A massless particle in a Navarro–Frenk–White halo: local-energy bounds for a nonlocal operator

In the continuum in three dimensions (ħ = c = 1), H = |p| + V(r), where |p| = √(−∇²) and V = −10 ln(1 + r)/r. Bound the lowest level E for ℓ = 0, ℓ = 1 and ℓ = 3. Gaps are relative to the binding energy.

Bounds are rounded outwards (lower ones down, upper ones up). Gaps come from the printed numbers.

Dividing out r^ℓ turns each sector into the radial problem in D = 3 + 2ℓ dimensions. The kernel of |p| is negative off the diagonal, so Barta's inequality survives: E ≥ inf L, with L = V + (|p|ψ)/ψ, for any positive ψ. Take ψ = z^h Q(z), with z = a²/(a² + r²), h = (D + 1)/2 and a polynomial Q. Since z^h is the Poisson kernel, |p| acts on it by a derivative in a, and further derivatives give |p|z^(h+j) = z^h Tⱼ(z)/a, with T₀ = 2hz − 1 and Tⱼ₊₁ = Tⱼ + [Tⱼ/2 − (1 − z)(hTⱼ + zTⱼ′)]/(h + j). For each number of terms, a is chosen anew and linear programs choose Q, which is rounded to integers, and interval arithmetic proves each infimum. The tables show L at a few radii, the Ritz upper bound from the same functions, and the gap between the two bounds.

For ℓ = 0, D = 3, and the recursion starts with T₀ = −1 + 4z, T₁ = −1/4 − 2z + 6z², T₂ = −1/8 − z/2 − 3z² + 8z³ and T₃ = −5/64 − z/4 − 3z²/4 − 4z³ + 10z⁴.
- a = 0.8 and Q = 1 give L = V + (−5 + 20z)/4 ≥ −6.29, tightest at r ≈ 0 and 1.3. This ψ has ⟨|p|⟩ = 15/8 and ⟨V⟩ ≈ −7.77896.
- a = 0.8 and Q = 13 − 15z + 9z² give L = V + (−415 + 3100z − 4680z² + 2880z³)/(32Q) ≥ −6.05, tightest at r ≈ 0 and 0.68.
- a = 0.8 and Q = 23 − 6z − 21z² + 19z³ give L = V + (−6515 + 35120z + 4080z² − 78080z³ + 60800z⁴)/(256Q) ≥ −5.993, tightest at r ≈ 0, 0.52 and 1.3.
- a = 0.8 and Q = 37 + 144z − 649z² + 1128z³ − 933z⁴ + 306z⁵ give L ≥ −5.955, tightest at r ≈ 0.37, 0.76 and 1.5.
- With two terms the search removed under 15% of the error, so no bound is listed.
terms | L(0.15) | L(0.4) | L(0.8) | L(1.5) | L(4) | lower | upper | gap | lower bound's time
1 | −5.74 | −5.66 | −6.10 | −6.25 | −5.08 | −6.29 | −5.903 | 6.5% | 6 ms
3 | −5.66 | −5.90 | −6.04 | −5.88 | −4.78 | −6.05 | −5.929 | 2.0% | 0.1 s
4 | −5.664 | −5.953 | −5.955 | −5.966 | −4.910 | −5.993 | −5.9316 | 1.0% | 0.2 s
6 | −5.750 | −5.951 | −5.953 | −5.954 | −5.168 | −5.955 | −5.9333 | 0.37% | 0.2 s
With up to eight terms Ritz reaches −5.9334, which leaves a gap of 0.36% of the binding energy, itself about 5.93.

For ℓ = 1, D = 5, and the recursion starts with T₀ = −1 + 6z, T₁ = −1/6 − 2z + 8z², T₂ = −1/16 − 3z/8 − 3z² + 10z³ and T₃ = −1/32 − 3z/20 − 3z²/5 − 4z³ + 12z⁴.
- a = 1 and Q = 1 give L = V + (−1 + 6z) ≥ −5.31, tightest at r ≈ 1.8. This ψ has ⟨|p|⟩ = 5/2 and ⟨V⟩ ≈ −7.2404.
- a = 1 and Q = 24 − 39z + 22z² give L = V + (−151 + 1710z − 3024z² + 1760z³)/(8Q) ≥ −4.889, tightest at r ≈ 0.68 and 1.8.
- a = 1 and Q = 14 − 25z + 18z² − 3z³ give L = V + (−5215 + 61296z − 121056z² + 92160z³ − 17280z⁴)/(480Q) ≥ −4.879, tightest at r ≈ 0.77 and 1.7.
- a = 1 and Q = 89 − 130z − 94z² + 492z³ − 536z⁴ + 201z⁵ give L ≥ −4.85, tightest at r ≈ 0.52, 0.91 and 1.7.
- With two terms the search removed under 15% of the error, so no bound is listed.
terms | L(0.2) | L(0.6) | L(1.2) | L(3) | L(6) | lower | upper | gap | lower bound's time
1 | −4.35 | −4.42 | −5.11 | −5.02 | −4.08 | −5.31 | −4.740 | 12% | 5 ms
3 | −4.328 | −4.871 | −4.830 | −4.673 | −3.825 | −4.889 | −4.8355 | 1.1% | 0.1 s
4 | −4.375 | −4.830 | −4.849 | −4.658 | −3.813 | −4.879 | −4.8355 | 0.90% | 0.2 s
6 | −4.573 | −4.846 | −4.843 | −4.646 | −3.815 | −4.85 | −4.8365 | 0.28% | 0.2 s
With up to eight terms Ritz reaches −4.8368, which leaves a gap of 0.27% of the binding energy, itself about 4.84.

For ℓ = 3, D = 9, and the recursion starts with T₀ = −1 + 10z, T₁ = −1/10 − 2z + 12z², T₂ = −1/40 − z/4 − 3z² + 14z³ and T₃ = −1/112 − z/14 − 3z²/7 − 4z³ + 16z⁴.
- a = 1.5 and Q = 1 give L = V + (−2 + 20z)/3 ≥ −4, tightest at r ≈ 0 and 3.0. This ψ has ⟨|p|⟩ = 3 and ⟨V⟩ ≈ −6.3203.
- a = 1.5 and Q = 10 − 25z + 19z² give L = V + (−319 + 5810z − 14280z² + 10640z³)/(60Q) ≥ −3.6, tightest at r ≈ 1.3 and 3.3.
- a = 1.5 and Q = 16 − 49z + 56z² − 20z³ give L = V + (−345 + 6872z − 20928z² + 24192z³ − 8960z⁴)/(42Q) ≥ −3.557, tightest at r ≈ 1.4 and 3.2.
- a = 1.5 and Q = 599 − 2786z + 6089z² − 7186z³ + 4380z⁴ − 1061z⁵ give L ≥ −3.486, tightest at r ≈ 1.7 and 2.8.
- With two terms the search removed under 15% of the error, so no bound is listed.
terms | L(0.4) | L(1.2) | L(2.5) | L(5) | L(12) | lower | upper | gap | lower bound's time
1 | −2.85 | −3.17 | −3.91 | −3.70 | −2.70 | −4 | −3.320 | 20% | 7 ms
3 | −1.60 | −3.58 | −3.54 | −3.44 | −2.54 | −3.6 | −3.473 | 3.6% | 0.2 s
4 | −2.363 | −3.505 | −3.519 | −3.404 | −2.518 | −3.557 | −3.4789 | 2.2% | 0.2 s
6 | −2.919 | −3.4789 | −3.4839 | −3.320 | −2.465 | −3.486 | −3.47945 | 0.19% | 0.4 s
With up to eight terms Ritz reaches −3.47960, which leaves a gap of 0.18% of the binding energy, itself about 3.48.

The step from ℓ = 0 to ℓ = 1 is between 1.083 and 1.119.